Which occupied and virtual blocks of T1 and T2 matter: 9 electrons in 7 orbitals of CuNH₃ with its Cu–N bond stretched to 4.60 Å

CuNH₃, with its Cu–N bond stretched from 1.96 to 4.60 Å. Its heavy atoms lie along y. Bond lengths in Å: N–H4, N–H5 1.02. We keep 9 electrons in 7 localized ROHF/def2-SVP orbitals of the doublet, and freeze the other 30. Filled in the mean field: 1 = σ(N–H4), 2 = σ(N–H5), 3 = sp(N), 4 = dxz(Cu). Half filled: 5 = s(Cu). Empty: 6 = σ*(N–H4), 7 = σ*(N–H5).

H = Σ h_pq E_pq + ½ Σ (pq|rs)(E_pq E_rs − δ_qr E_ps), where E_pq = a_p†a_q + b_p†b_q, and a and b annihilate up and down electrons. Our bounds are for this finite model, defined by these rounded integrals, with h_pq = h_qp, (pq|rs) = (qp|rs) = (rs|pq) and all others zero. Repulsion integrals under 6 were replaced by their mean field. All energies are in millihartree.
h11 = −3798, h22 = −3798, h33 = −3563, h44 = −2505, h55 = −1593, h66 = −2759, h77 = −2759, h12 = −209, h13 = −118, h16 = −509, h17 = −31, h23 = −118, h26 = −31, h27 = −509, h35 = 64, h36 = −5, h37 = −5, h56 = 1, h57 = 1, h67 = 12
(11|11) = 761, (11|22) = 477, (11|33) = 522, (11|44) = 108, (11|55) = 108, (11|66) = 673, (11|77) = 456, (22|22) = 761, (22|33) = 522, (22|44) = 108, (22|55) = 108, (22|66) = 456, (22|77) = 673, (33|33) = 712, (33|44) = 124, (33|55) = 123, (33|66) = 501, (33|77) = 501, (44|44) = 1017, (44|55) = 352, (44|66) = 107, (44|77) = 107, (55|55) = 267, (55|66) = 106, (55|77) = 106, (66|66) = 657, (66|77) = 438, (77|77) = 657
(12|12) = 23, (13|13) = 36, (16|16) = 166, (17|17) = 21, (23|23) = 36, (26|26) = 21, (27|27) = 166, (36|36) = 31, (37|37) = 31, (45|45) = 6, (67|67) = 19
(11|12) = 27, (11|13) = 16, (11|16) = 46, (11|17) = 8, (11|23) = −14, (11|26) = 29, (11|27) = 117, (11|35) = −12, (11|36) = 31, (11|37) = −25, (22|12) = 27, (22|13) = −14, (22|16) = 117, (22|17) = 29, (22|23) = 16, (22|26) = 8, (22|27) = 46, (22|35) = −12, (22|36) = −25, (22|37) = 31, (33|13) = 36, (33|16) = 136, (33|17) = −12, (33|23) = 36, (33|26) = −12, (33|27) = 136, (33|35) = −17, (33|67) = −29, (66|12) = 16, (66|13) = 8, (66|16) = 16, (66|26) = 20, (66|27) = 115, (66|35) = −12, (66|36) = 23, (66|37) = −16, (66|67) = −7, (77|12) = 16, (77|16) = 115, (77|17) = 20, (77|23) = 8, (77|27) = 16, (77|35) = −12, (77|36) = −16, (77|37) = 23, (77|67) = −7
(12|16) = 9, (12|17) = 18, (12|26) = 18, (12|27) = 9, (12|67) = 16, (13|16) = 15, (13|17) = −9, (13|36) = 24, (16|27) = 57, (16|36) = −9, (16|67) = −6, (17|26) = 15, (17|37) = 6, (17|67) = 17, (23|26) = −9, (23|27) = 15, (23|37) = 24, (26|36) = 6, (26|67) = 17, (27|37) = −9, (27|67) = −6, (36|37) = −8

We want the energy E of the lowest doublet to within 0.1, using only some blocks of the three-index conditions. A block takes each factor from one class of the mean field's orbitals: occupied (o), {1,2,3,4}; singly occupied (s), {5}; virtual (v), {6,7}. The variational 2-RDM (two-electron reduced density matrix) lower bound, or bootstrap, is a semidefinite program. Its unknowns are the one- and two-body moments (expectation values), and it minimizes ⟨H⟩ under conditions that the true state meets. The moments that it finds, the minimizer, need not be those of any state. They can be taken real, and averaged over spin rotations and the changes of orbitals' signs that leave H unchanged. For an open shell, averaging over rotations makes the program smaller but the bound weaker. We start with the sum rules ⟨N⟩ = 9, ⟨E_pq N⟩ = 9⟨E_pq⟩ and ⟨S²⟩ = ¾, and with ⟨O†O⟩ ≥ 0 for every O that removes two electrons (the P condition), adds two (Q) or moves one (G). At each step we try further conditions, shortlist them, and from that list keep the cheapest that meets the target, or else the cheapest that gains at least three quarters as much as the best. A new block can be a matrix of its own, or share one with other blocks, which adds the entries between them. If it joins the last matrix that we kept, we count only the rise in cost.

For orbital 1, say, α1 = a1†a1, β1 = b1†b1, α1′ = 1 − α1, n1 = E11, m1 = 2 − n1, q1 = n1 − 1, S1 is its spin, and s1 and d1 project on single and double occupation. A configuration lists the number of electrons in each orbital. The upper bound comes from a trial state, here the lowest doublet eigenvector, at −17076.583. Its main configurations, with their weights rounded down, are 2222100 98.0%, 0222120 0.80%, 2022102 0.80%, 1122111 0.18%, 2202120 0.03%, 2202102 0.03%. Numbers are computed in floating point unless they are called proved. Proved bounds are rounded outwards. Unproved energies and gains can be off by 1 in their last digit, as we round them so that they add up. Working uses the printed numbers, an expectation value given without working uses the unrounded moments, and a 0 may be a small number rounded.

Step 1. P, Q and G give −17078.241, which leaves a gap of 1.658. We show a few of the moments, rounded, in units of 10⁻⁴. We mostly pick ones that differ a lot from the trial state's, or that a test below depends on.
moment | meaning | trial state | minimizer
d7 | σ*(N–H5) doubly occupied | 89 | 97
q5 | excess electrons in s(Cu) | 0 | 19
n6n7 | electrons in σ*(N–H4) times electrons in σ*(N–H5) | 24 | 98
S1·S7 | spin correlation of σ(N–H4) and σ*(N–H5) | 5 | 9
E61² | a pair from σ(N–H4) to σ*(N–H4) | −1795 | −1855
E72² | a pair from σ(N–H5) to σ*(N–H5) | −1795 | −1855
E71E26 | electrons from σ(N–H4) to σ*(N–H5) and from σ*(N–H4) to σ(N–H5) | 0 | −12
Against the trial state, the minimizer changes the terms of H that move no electrons by +2.04. Among the others, it saves most on moving a pair from σ(N–H4) to σ*(N–H4) (−0.99), then a pair from σ(N–H5) to σ*(N–H5) (−0.99), then two electrons from σ(N–H4) and σ(N–H5) to σ*(N–H4) and σ*(N–H5) (−0.73).

To find the numbered tests, we scan thousands of simple three-index inequalities at the minimizer, and pick a few that it breaks, favouring short ones with a large estimated gain.

Erdahl's T2 condition is ⟨O†O + OO†⟩ ≥ 0 for any sum O of products of a creator followed by two annihilators. The three-body terms cancel.
(1) This tests the spins and occupations of σ(N–H5) and σ*(N–H4) with the T2 operators u = E62a6, v = E71a6 and w = n6a2, writing (u,v) for ⟨u†v + vu†⟩.
(u,u) = ⟨n6 − d6 − 2 S2·S6⟩ = 205 − 97 − 2(9) = 90
(v,v) = ⟨n6 − ½ m1n6 + ½ m1n7 − ½ n6n7 − 2 S1·S7⟩ = 205 − ½(379) + ½(69) − ½(98) − 2(9) = −17, which is already impossible
(w,w) = ⟨n6 + 2 d6⟩ = 205 + 2(97) = 399
(u,v) = ⟨E71E26⟩ = −12
(u,w) = ⟨−½ n6 − d6⟩ = −½(205) − 97 = −199.5
(v,w) = ⟨−½ E71E26⟩ = −½(−12) = 6
For O = 2u + 2v + w, (O,O) = 4(90) + 4(−17) + 399 + 8(−12) + 4(−199.5) + 4(6) = −179, which is impossible. The trial state gives 82.

(2) This tests the amplitude for moving two electrons from σ(N–H5) and σ*(N–H4) to σ(N–H4) and σ*(N–H5) with the T2 operators u = b7†b1a7, v = b7†a2b6 and w = b7†b2a6.
(u,u) = ⟨β1α7β7′ + β1′α7′β7⟩ = ⟨½ n7 − d7 − ⅔ S1·S7⟩ = ½(205) − 97 − ⅔(9) = −0.5, which is already impossible
(v,v) = ⟨α2β6β7′ + α2′β6′β7⟩ = ⟨½ n6 − ¼ m2n6 + ¼ m2n7 − ¼ n6n7 − ⅓ S2·S6 + ⅓ S2·S7 − ⅓ S6·S7⟩ = ½(205) − ¼(69) + ¼(379) − ¼(98) − ⅓(9) + ⅓(−10) − ⅓(−8) ≈ 152
(w,w) = ⟨β2α6β7′ + β2′α6′β7⟩ = ⟨½ n6 − ¼ m2n6 + ¼ m2n7 − ¼ n6n7 − ⅓ S2·S6 − ⅓ S2·S7 + ⅓ S6·S7⟩ = ½(205) − ¼(69) + ¼(379) − ¼(98) − ⅓(9) − ⅓(−10) + ⅓(−8) ≈ 153
(u,v) = ⟨−a7†b1†b6a2⟩ = ⟨−⅙ E12E76 − ⅓ E72E16⟩ = −⅙(−167) − ⅓(150) ≈ −22.2
(u,w) = ⟨a7†b1†b2a6⟩ = ⟨⅓ E12E76 + ⅙ E72E16⟩ = ⅓(−167) + ⅙(150) ≈ −31
(v,w) = ⟨−a2†b6†b2a6⟩ = ⟨⅔ S2·S6⟩ = ⅔(9) = 6
For O = 6u + v + w, (O,O) = 36(−0.5) + 152 + 153 + 12(−22.2) + 12(−31) + 2(6) ≈ −339, which is impossible. The trial state gives 59.

T1 is like T2, but for products of three annihilators.
A condition's cost is its number of Lagrange multipliers: one for an equation or inequality, and r(r + 1)/2 for each spin block with r rows, which makes 3724 for P, Q and G. Its least eigenvalue is that of its matrix at the current minimizer, in the moments' units, with a row for each distinct product of operators. Its gain is the rise in the bound when we add it and solve again.
condition | cost | least eigenvalue | gain
T1 on ooo | 220 | 9799 | 0.000
T1 on oos | 157 | 4913 | 0.000
T1 on oov | 606 | −16 | 0.512
T1 on oss | 10 | 6.0 | 0.000
T1 on osv | 172 | −21 | 0.001
T1 on ovv | 146 | −4.4 | 0.088
T1 on ssv | 3 | −12 | 0.037
T1 on svv | 11 | 4879 | 0.000
T1 on vvv | 3 | 9836 | 0.000
T2 on o†oo | 2380 | −3.2 | 0.037
T2 on o†os | 664 | −11 | 0.001
T2 on o†ov | 2608 | −11 | 0.704
T2 on o†ss | 10 | −11 | 0.026
T2 on o†sv | 172 | 4874 | 0.000
T2 on o†vv | 146 | 9815 | 0.000
T2 on s†oo | 157 | 4880 | 0.000
T2 on s†os | 46 | 4959 | 0.000
T2 on s†ov | 172 | −30 | 0.011
T2 on s†ss | 1 | 5009 | 0.000
T2 on s†sv | 13 | 4939 | 0.000
T2 on s†vv | 11 | 4910 | 0.000
T2 on v†oo | 606 | 9797 | 0.000
T2 on v†os | 172 | 4898 | 0.000
T2 on v†ov | 664 | −21 | 0.749
T2 on v†ss | 3 | 19 | 0.000
T2 on v†sv | 46 | −33 | 0.000
T2 on v†vv | 39 | −2.5 | 0.010
We keep T2 on v†ov, and the gap falls to 0.909.

Step 2.
moment | meaning | trial state | minimizer
m1n7 | holes in σ(N–H4) times electrons in σ*(N–H5) | 27 | 43
q5n7 | excess electrons in s(Cu) times electrons in σ*(N–H5) | 0 | 12
S5·S6 | spin correlation of s(Cu) and σ*(N–H4) | 0 | 45
S5·S7 | spin correlation of s(Cu) and σ*(N–H5) | 0 | 45
E71E62 | electrons from σ(N–H4) to σ*(N–H5) and from σ(N–H5) to σ*(N–H4) | 41 | −39

(3) This tests a diagonal element of T2 on s(Cu) and σ*(N–H5), with u = E75a5.
(u,u) = ⟨½ + ½ q5 − ½ s5 − ½ q5n7⟩ = 5000 + ½(1) − ½(9998) − ½(12) = −4.5, which is impossible. The trial state gives 0.1.

(4) This tests the amplitude for moving an electron from σ(N–H4) to σ(N–H5) with the T1 operators u = a1a6a7 and v = a2a6a7.
(u,u) = ⟨α1α6α7 + α1′α6′α7′⟩ = ⟨½ m1 − ¼ m1n6 − ¼ m1n7 + ¼ n6n7 + ⅓ S1·S6 + ⅓ S1·S7 + ⅓ S6·S7⟩ = ½(193) − ¼(366) − ¼(43) + ¼(41) + ⅓(−10) + ⅓(5) + ⅓(−12) ≈ −1.2, which is already impossible
(v,v) = ⟨α2α6α7 + α2′α6′α7′⟩ = ⟨½ m2 − ¼ m2n6 − ¼ m2n7 + ¼ n6n7 + ⅓ S2·S6 + ⅓ S2·S7 + ⅓ S6·S7⟩ = ½(193) − ¼(43) − ¼(366) + ¼(41) + ⅓(5) + ⅓(−10) + ⅓(−12) ≈ −1.2, which is already impossible
(u,v) = ⟨−a2†a1 + a2†a1α6 + a2†a1α7⟩ = ⟨−½ E21 + ⅙ E21n6 + ⅙ E21n7 − ⅙ E61E26 − ⅙ E71E27⟩ = −½(29) + ⅙(22) + ⅙(22) − ⅙(−11) − ⅙(−11) = −3.5
For O = u + v, (O,O) = −1.2 + (−1.2) + 2(−3.5) = −9.4, which is impossible. The trial state gives 0.1.

From here on we list a block on its own only if its least eigenvalue is negative, and among the six lowest for single blocks. We try only a few shared matrices: up to five that add a block to the last matrix that we kept and, from step 3, up to two that pair new blocks of the other type, T1 or T2. Where there are more to choose from, we compare their least eigenvalues, and favour low ones. We solve with 31 conditions, and list 11.
condition | cost | least eigenvalue | gain
T1 on osv | 172 | −48 | 0.001
T2 on o†os | 664 | −40 | 0.003
T2 on o†ov | 2608 | −7.2 | 0.259
T2 on s†ov | 172 | −49 | 0.001
T2 on v†ss | 3 | −7.7 | 0.076
T2 on v†sv | 46 | −57 | 0.001
T2 on v†ov and o†os in one matrix | 1944 | −40 | 0.003
T2 on v†ov and o†ov in one matrix | 5168 | −8.5 | 0.529
T2 on v†ov and s†ov in one matrix | 812 | −49 | 0.002
T2 on v†ov and v†ss in one matrix | 67 | −7.8 | 0.076
T2 on v†ov and v†sv in one matrix | 366 | −57 | 0.001
The last addition has raised the gain of T2 on v†ss from 0.000 to 0.076. We keep T2 on v†ov and o†ov in one matrix, and the gap falls to 0.380.

Step 3. The unit is now 10⁻⁵.
moment | meaning | trial state | minimizer
m1q5 | holes in σ(N–H4) times excess electrons in s(Cu) | 0 | −19
S1·S5 | spin correlation of σ(N–H4) and s(Cu) | 0 | 103
S2·S5 | spin correlation of σ(N–H5) and s(Cu) | 0 | 103
E61² | a pair from σ(N–H4) to σ*(N–H4) | −17952 | −18086
E76q5 | an electron from σ*(N–H4) to σ*(N–H5), times excess electrons in s(Cu) | 0 | −60

(5) This tests the amplitude for moving an electron from σ*(N–H4) to σ*(N–H5) with the T2 operators u = b1†a5b5, v = b6†a5b5 and w = b7†a5b5.
(u,u) = ⟨β1′α5β5 + β1α5′β5′⟩ = ⟨½ − ½ q5 − ½ s5 + ½ m1q5⟩ = 50000 − ½(12) − ½(99982) + ½(−19) = −6.5, which is already impossible
(v,v) = ⟨α5β5β6′ + α5′β5′β6⟩ = ⟨½ + ½ q5 − ½ s5 − ½ q5n6⟩ = 50000 + ½(12) − ½(99982) − ½(−16) = 23
(w,w) = ⟨α5β5β7′ + α5′β5′β7⟩ = ⟨½ + ½ q5 − ½ s5 − ½ q5n7⟩ = 50000 + ½(12) − ½(99982) − ½(−16) = 23
(u,v) = ⟨b6†b1 − b6†b1α5 − b6†b1β5⟩ = ⟨−½ E61q5⟩ = −½(5) = −2.5
(u,w) = ⟨b7†b1 − b7†b1α5 − b7†b1β5⟩ = ⟨−½ E71q5⟩ = −½(−12) = 6
(v,w) = ⟨b7†b6 − b7†b6α5 − b7†b6β5⟩ = ⟨−½ E76q5⟩ = −½(−60) = 30
For O = 3u + 2v − 2w, (O,O) = 9(−6.5) + 4(23) + 4(23) + 12(−2.5) − 12(6) − 8(30) = −216.5, which is impossible. The trial state gives 10.4.

(6) This tests the amplitude for moving an electron from σ*(N–H4) to σ*(N–H5) with the T1 operators u = a5b5a6 and v = a5b5a7.
(u,u) = ⟨α5β5α6 + α5′β5′α6′⟩ = ⟨½ − ½ q5 − ½ s5 + ½ q5n6⟩ = 50000 − ½(12) − ½(99982) + ½(−16) = −5, which is already impossible
(v,v) = ⟨α5β5α7 + α5′β5′α7′⟩ = ⟨½ − ½ q5 − ½ s5 + ½ q5n7⟩ = 50000 − ½(12) − ½(99982) + ½(−16) = −5, which is already impossible
(u,v) = ⟨−a7†a6 + a7†a6α5 + a7†a6β5⟩ = ⟨½ E76q5⟩ = ½(−60) = −30
For O = u + v, (O,O) = −5 + (−5) + 2(−30) = −70, which is impossible. The trial state gives 0.5.

We solve with 32 conditions, and list 13.
condition | cost | least eigenvalue | gain
T1 on oov | 606 | −12 | 0.017
T1 on osv | 172 | −259 | 0.000
T1 on ssv | 3 | −35 | 0.013
T2 on o†os | 664 | −219 | 0.001
T2 on s†ov | 172 | −287 | 0.000
T2 on v†sv | 46 | −185 | 0.000
T2 on v†ov, o†ov and o†oo in one matrix | 9676 | −25 | 0.199
T2 on v†ov, o†ov and o†os in one matrix | 4504 | −250 | 0.006
T2 on v†ov, o†ov and s†ov in one matrix | 2092 | −294 | 0.005
T2 on v†ov, o†ov and v†oo in one matrix | 4254 | −26 | 0.192
T2 on v†ov, o†ov and v†sv in one matrix | 1006 | −203 | 0.002
T1 on oov and osv in one matrix | 1386 | −277 | 0.019
T1 on osv and ovv in one matrix | 606 | −274 | 0.001
We keep T2 on v†ov, o†ov and v†oo in one matrix, and the gap falls to 0.188.

Step 4.
moment | meaning | trial state | minimizer
q5 | excess electrons in s(Cu) | 0 | 16
m2q5 | holes in σ(N–H5) times excess electrons in s(Cu) | 0 | −21
S1·S5 | spin correlation of σ(N–H4) and s(Cu) | 0 | 293
S2·S5 | spin correlation of σ(N–H5) and s(Cu) | 0 | 293
E61E72 | electrons from σ(N–H4) to σ*(N–H4) and from σ(N–H5) to σ*(N–H5) | −7722 | −7898
Against the trial state, the minimizer changes the terms of H that move no electrons by +0.407. Among the others, it saves most on moving two electrons from σ(N–H4) and σ(N–H5) to σ*(N–H4) and σ*(N–H5) (−0.161), then a pair from σ(N–H4) to σ*(N–H4) (−0.075), then a pair from σ(N–H5) to σ*(N–H5) (−0.075).

(7) This tests a diagonal element of T2 on σ(N–H5) and s(Cu), with u = E25a5.
(u,u) = ⟨½ − ½ q5 − ½ s5 + ½ m2q5⟩ = 50000 − ½(16) − ½(99980) + ½(−21) = −8.5, which is impossible. The trial state gives 0.5.

We solve with 31 conditions, and list 13.
condition | cost | least eigenvalue | gain
T1 on osv | 172 | −446 | 0.000
T1 on ssv | 3 | −37 | 0.021
T2 on o†os | 664 | −430 | 0.000
T2 on o†ss | 10 | −10 | 0.008
T2 on s†ov | 172 | −458 | 0.000
T2 on v†sv | 46 | −364 | 0.000
T2 on v†ov, o†ov, v†oo and o†oo in one matrix | 12012 | −17 | 0.099
T2 on v†ov, o†ov, v†oo and o†os in one matrix | 5720 | −442 | 0.006
T2 on v†ov, o†ov, v†oo and s†ov in one matrix | 2700 | −465 | 0.004
T2 on v†ov, o†ov, v†oo and v†sv in one matrix | 1310 | −369 | 0.002
T2 on v†ov, o†ov, v†oo and v†vv in one matrix | 1183 | −16 | 0.086
T1 on osv and ovv in one matrix | 606 | −453 | 0.000
T1 on oov and osv in one matrix | 1386 | −449 | 0.022
The last addition has raised the gain of T1 on ssv from 0.013 to 0.021. We keep T2 on v†ov, o†ov, v†oo and o†oo in one matrix, and the gap falls to 0.089.

T2′ extends T2 by letting each of its two squares add its own single annihilators, on any of the same orbitals, to O.
These four additions cost 22098, and meet the target. For comparison, P, Q and G would leave 0.380 with all of T1 at a cost of 6958, or 0.008 with all of T2′ at a cost of 74781.

For the member of the multiplet with Sz = S, which S₊ annihilates, instead of the average over rotations, P, Q and G alone would cost 10675 and leave an energy gap of 1.476.

For the conditions that we kept, the Lagrange multipliers write H as a constant plus terms with nonnegative expectation values (a sum-of-squares certificate, too long to print). Rounding them and the trial state, checking in exact arithmetic and rounding the result outwards proves −17076.673 ≤ E ≤ −17076.583.
Evaluating the certificate in the trial state shows where the remaining gap is, rounded so as to add up: 0.010 in P, 0.016 in Q, 0.039 in G and 0.024 in T2 on v†ov, o†ov, v†oo and o†oo in one matrix.